The N8–C9 π bond order in allopurinol from energy bounds alone

Allopurinol, C₅H₄N₄O, has the SMILES O=c1[nH]cnc2[nH]ncc12, whose order numbers its heavy atoms. It is held planar, with these (y, z) in Å: O1 (−2.17, −1.61), C2 (−1.06, −1.09), N3 (0.12, −1.90), C4 (1.40, −1.44), N5 (1.75, −0.19), C6 (0.67, 0.65), N7 (0.71, 2.00), N8 (−0.54, 2.56), C9 (−1.38, 1.54), C10 (−0.69, 0.30). Hydrogens lie on the outer bisectors, with N–H = 1.01 Å and C–H = 1.09 Å. Ĥ is the Coulomb Hamiltonian of 10 of its 12 valence π electrons (60 electrons in all are frozen) in 8 orbitals: π₂² π₃² π₄² π₅² π₆² of Hartree–Fock (RHF) in 6-31G, and the lowest 3 of the 4 virtual π combinations closest to the STO-3G space. Its rounded integrals define a finite-basis problem, not the continuum one. Energies are in mEh, with totals counted from E(RHF) = −484.090 Eh. The Fock levels are π₂ −609, π₃ −539 (30% on O1), π₄ −446 (34% on N3), π₅ −397 (36% on N7), π₆ −341 (24% on N8), π₇ 153 (40% on C4), π₈ 182 (39% on C2) and π₉ 265 (28% on C9). Percentages are uncertified weights of orbitals on atoms and, below, of vectors in excitations i → a of the RHF determinant (only the largest are listed).

ψ is the lowest of 1176 ¹A′ states (in Cs), and A is the N8–C9 π bond order, ½(u†v + v†u) summed over spin, for their atomic p_x orbitals u and v. Operators are projected on these states. Atomic orbitals are the valence STO-3G functions, projected on all valence π orbitals, inactive ones included, and Löwdin-orthogonalized. Enclose ⟨A⟩ in ψ from the concavity of the lowest energy of Ĥ + λA, using a sharp floor under the second level and these trial states, found anew at each λ in fixed orbitals: configuration interaction truncated by excitation rank. Bounds are rounded outwards. Widths are taken from the printed bounds; other table entries, intermediate steps and diagnostics use unrounded values.

As exceptions, the worked example's bounds on ⟨A⟩, its δ, each λ* and ratios quoted in the text come from the printed numbers. The Ritz bound U is rounded up, and Temple's L down.

Shell by shell, RHF gives 0.1043 (frozen electrons) + 2×0.0775 (π₂) + 2×0.0274 (π₃) + 2×0.0822 (π₄) + 2×0.0605 (π₅) + 2×0.1040 (π₆) ≈ 0.807. A's spectrum lies between A₋ = −0.8 and A₊ = 0.98. With ψ as a trial state, the lowest ¹A′ level of Ĥ + λ(A − 0.81) obeys E₀(λ) ≤ E₀(0) + λ(⟨A⟩ − 0.81). So ⟨A⟩ is enclosed by a Ritz bound U ≥ E₀(0) and Temple's L = E − σ²/(β − E) ≤ E₀(±λ), where E and σ are a trial state's mean energy and spread. β is the second level (at λ = 0, 61% π₆ → π₇) rounded down, and is proved by an untimed Cholesky factorization after lifting the lowest state. λ is in mEh.

CISDT (466 functions) has U = −58.9. At λ = 200, L = −79.35 − 72.331²/(137 + 79.35) ≈ −103.6, so ⟨A⟩ ≥ 0.81 + (−103.6 + 58.9)/200 ≈ 0.58. At λ = −200, L = −57.86 − 55.190²/(219 + 57.86) ≈ −68.9, so ⟨A⟩ ≤ 0.81 + (−58.9 + 68.9)/200 ≈ 0.86.
λ | E | σ | β | L | ⟨A⟩
−1000 | −128.9 | 51.7 | 138 | −138.9 | ≤ 0.89
−500 | −75.4 | 51.0 | 197 | −85.0 | ≤ 0.87
−200 | −57.9 | 55.2 | 219 | −68.9 | ≤ 0.86
−100 | −56.6 | 57.7 | 220 | −68.7 | ≤ 0.91
−50 | −57.3 | 59.3 | 219 | −70.0 | ≤ 1.04
0 | −58.9 | 61.1 | 216 | −72.5 | –
50 | −61.7 | 63.2 | 208 | −76.6 | ≥ 0.45
100 | −65.9 | 65.7 | 190 | −82.8 | ≥ 0.57
200 | −79.3 | 72.3 | 137 | −103.6 | ≥ 0.58
500 | −204.4 | 133 | −127 | −433.0 | ≥ 0.06
1000 | −902.5 | 168 | −766 | −1110.3 | ≥ −0.25

Summed over excited states, the uncertified curvature −E₀″(0) is χ = 2×0.133²/303 (44% π₅ → π₇) + 2×0.0828²/336 (22% π₄ → π₇) + 2×0.0799²/424 (41% π₅ → π₉) + 2×0.133²/679 (12% π₅ π₆ → π₈ π₉) + … ≈ 0.000484. If the uncertainty δ = U − L(0) = 13.6 and χ stayed constant, ±λ would give a width of 2δ/λ + χλ, which is least, 0.23, at λ* = √(27.2/0.000484) ≈ 240. Of the actual 0.28, rounding aside, about 54% comes from the errors of L, 37% from curvature and the rest from the error of U. Upper bounds E cannot replace L: doing so at λ = ±10 would claim [0.7638, 0.7685], and miss the true 0.7616.

For each trial space, trying round λ in a range set by λ*, the excitation gap and A's spread, and with the width in units of 0.0458, the distance from RHF's 0.8074 to the uncertified true 0.7616:
trial | dimension | ms each | δ | λ* | best λ tried | lower | upper | width
RHF | 1 | <0.1 | 240 | 1000 | 200, −500 | A₋ | A₊ | 39
CISD | 136 | 1 | 17 | 270 | ±200 | 0.54 | 0.89 | 7.6
CISDT | 466 | 11 | 14 | 240 | ±200 | 0.58 | 0.86 | 6.1
CISDTQ | 901 | 66 | 0.35 | 38 | ±50 | 0.740 | 0.780 | 0.87
CISDTQ5 | 1126 | 130 | 0.17 | 27 | ±20 | 0.747 | 0.775 | 0.61

From CISDT to CISDTQ5, δ shrinks 82-fold and the width 10-fold. The RHF value, 0.8074, is first excluded by CISDTQ, and CISDTQ5 proves that correlation in this space lowers ⟨A⟩ by 0.032 to 0.061. Of the uncertified shift, −0.0458, changes of occupation (chiefly π₄ −0.029, π₆ −0.056, π₇ +0.057, π₈ +0.045 and π₉ +0.051) supply −0.0300. The other −0.0158 is off-diagonal, A_pq times the density matrix, with its largest terms from π₅–π₆ (2×0.140×(−0.0132) ≈ −0.0037), π₇–π₉ (2×0.108×(−0.0122) ≈ −0.0026) and π₄–π₅ (2×0.111×(−0.00858) ≈ −0.0019).